Two electrons on a sphere, between two solvable couplings

Two electrons on the surface of a sphere in ℝ³ have H = −½(∇₁² + ∇₂²) + V, with V = 1/r along the chord r, for unit radius. For a radius of 1 bohr the energy is E hartree. E is the lowest level of symmetry ³D°, whose states are functions of r times (x₁y₂ − x₂y₁)(z₁ + z₂) + (x₁z₂ − x₂z₁)(y₁ + y₂).

Bounds are rounded outwards (lower ones down, upper ones up), and λ's fraction of the way between the solvable couplings is rounded down. Relative errors come from the printed numbers.

Write the state as f(r) times the free state with orbital momenta 1 and 2. On f, H = 4 + K + V, and means ⟨…⟩ have the weight r³(4 − r²)² on [0, 2]. Here Krᵏ = ¼k(k + 8) rᵏ − k(k + 2) rᵏ⁻². With V = λ/r and ε = E − 4, f = Σcₖrᵏ needs k(k + 2)cₖ = λcₖ₋₁ + [¼(k − 2)(k + 6) − ε]cₖ₋₂, with c₀ = 1.

At λ = 0, f = 1 has ε = 0.

To end at degree 1 the series needs ε = 9/4, and then c₁ = (1/3)λ and c₂ = −9/32 + (1/24)λ². The largest zero of c₂, λ² = 27/4, λ ≈ 2.598076, gives the nodeless ground state f ≈ 1 + 0.8660r.

ε(λ) is concave, being a minimum of linear functions, and λ = 1 lies at least 0.38490 of the way from 0 to 2.598076, so ε ≥ 0.38490 × 9/4 ≥ 0.866. The two exact states, used as trial states, give the tangents 1 × 0.914286 ≤ 0.915 and 9/4 − 1.598076 × 0.825852 ≤ 0.931, whose slopes are their means of 1/r.

At λ = 1 itself, take ε = 0.33, the best from a scan, and stop at degree 1, working with exact coefficients and rounding only for display:
f ≈ 1 + (1/3)r
(K + V − 0.33)f ≈ 0.003333 + 0.6400r.
Both are positive, so Barta gives ε ≥ 0.33.

⟨Krᵏ⟩ = 0 and ⟨r⟩ = 128/105 give ⟨r²⟩ = 8/5. So Barta's unrounded f has ⟨f²⟩ ≈ 1.9905, mean 0.33 + 0.5658001 and variance 0.011737. The second level is 5 at λ = 0, and it rises with λ, so Temple subtracts 0.011737/(5 − 0.8958001).

Against the estimate ε ≈ 0.89358151 from 14 powers:
method | ε | relative error
chord | ≥ 0.866 | 3.1%
series of degree 1 | ≥ 0.33 | 63%
Temple | ≥ 0.89294 | 0.072%
better tangent | ≤ 0.915 | 2.4%
mean of Barta's f | ≤ 0.8959 | 0.26%
Hence 4.89294 ≤ E ≤ 4.8959.